The best order of 7 unequal ions on a ring

7 classical particles move on a circle of radius 1: 4 of kind A (charge q = 2), 1 of kind B (charge q = 6) and 2 of kind C (charge q = 9). A pair at chord distance r adds qq′/r. Find the order in the ground state, and enclose its energy E₀.

Bounds, including the cost of other orders, are rounded outwards (lower ones down, upper ones up), and the closest rival's energy down and its slack up. Percentages come from the printed bounds.

Clusters first. Each pair is best off diametrically opposite, which gives AA 6 × 2, AB 4 × 6, AC 8 × 9, BC 2 × 27, CC 1 × 40.5. So E₀ ≥ 202.5. The sum of a triple's three such pair energies has the minimum (certified as below) AAA 6.928 (×4), AAB 15.816 (×6), AAC 22.265 (×12), ABC 46.755 (×8), ACC 64.564 (×4), BCC 108.713 (×1). Each pair lies in 5 triples, and dividing the total by 5 gives E₀ ≥ 226.15. The 35 clusters of 4, divided by 10, give 245.05. The 21 clusters of 5, divided by 10, give 261.51.

In a fixed cyclic order a pair's angle θ stays between 0 and 2π, and with r = 2 sin(θ/2) its energy has a second derivative of at least (1/8)qq′. Under shifts δ with Σqδ = 0, the pairs' Taylor terms ½ × (1/8)qq′(δ − δ′)² add up to 2Σqδ², as Σq = 32. So trial angles with net torques G (per radian) bound their whole order by E ≥ E_trial − Σ (1/8)G²/q. Take AACABAC at 0, 33, 90, 147, 196, 245, 303 degrees. For each later particle, a row gives the distance, the pair energy and the torque on that particle, each calculated from the angles.
A₁ | 0.568, 7.0419, 11.886 | 1.414, 12.7279, 6.364 | 1.918, 2.0859, 0.309 | 1.981, 6.059, −0.426 | 1.687, 2.3714, −0.755 | 0.954, 18.8616, −17.369
A₂ | 0.954, 18.8616, 17.369 | 1.677, 2.3847, 0.774 | 1.978, 6.0666, 0.453 | 1.923, 2.0806, −0.298 | 1.414, 12.7279, −6.364
C₃ | 0.954, 18.8616, 17.369 | 1.597, 33.8077, 12.738 | 1.953, 9.2185, 1.022 | 1.918, 42.2394, −6.256
A₄ | 0.829, 14.4685, 15.874 | 1.509, 2.65, 1.152 | 1.956, 9.2011, 0.978
B₅ | 0.829, 14.4685, 15.874 | 1.608, 33.5881, 12.427
A₆ | 0.97, 18.564, 16.745
particle | G | slack
A₁ | −0.009 | 5.06×10⁻⁶
A₂ | −0.048 | 0.000144
C₃ | −1.14 | 0.0181
A₄ | 0.448 | 0.0125
B₅ | 0.338 | 0.00238
A₆ | 0.25 | 0.00391
C₇ | 0.161 | 0.000360
The rows' pair energies sum to 49.1477 + 42.1214 + 104.1272 + 26.3196 + 48.0566 + 18.564. The minimum for AACABAC is therefore in [288.299, 288.337].

trial for AACABAC | lower | upper | gap/E₀
equal spacing | 262 | 292 | 10%
equilibrium rounded to 5° | 286.7 | 288.6 | 0.66%
equilibrium rounded to 1° | 288.299 | 288.337 | 0.013%
equilibrium rounded to 0.1° | 288.3273 | 288.3288 | 0.00052%
Measured from the final upper bound, the cluster bounds leave 30%, 22%, 15% and 9.3%.

The closest rival, AABACAC, taken at 0, 32, 79, 128, 186, 245, 304, has the torques 0.102, 0.089, 0.405, 0.007, −0.345, 0.026, −0.284, so it can't go below its energy less its slack, 288.529 − 0.008 = 288.521. Certifying all 9 orders (up to rotation and reflection) at their equilibria, in interval arithmetic, took 0.02 s.
rank | order | spacings, each to the nearest degree | E, at least
1 | AACABAC | 33, 57, 58, 49, 49, 58, 57 | 288.3285
2 | AABACAC | 32, 47, 49, 58, 59, 59, 56 | 288.527
3 | AABCAAC | 32, 48, 78, 57, 33, 57, 56 | 288.888
4 | AAACABC | 31, 31, 56, 58, 50, 78, 56 | 289.053
5 | AAABCAC | 31, 31, 47, 78, 59, 59, 56 | 289.306
6 | AABAACC | 32, 47, 47, 32, 56, 90, 56 | 289.53
7 | AAABACC | 31, 31, 46, 49, 58, 90, 56 | 289.75
8 | AAAACBC | 31, 30, 31, 55, 79, 79, 55 | 290.01
9 | AAAABCC | 31, 30, 30, 46, 78, 90, 55 | 290.65
The first equilibrium's energy is at most 288.3286. So 288.3285 ≤ E₀ ≤ 288.3286, and the ground state is AACABAC. Any inequivalent order costs at least 0.19 more, about 0.066% of E₀.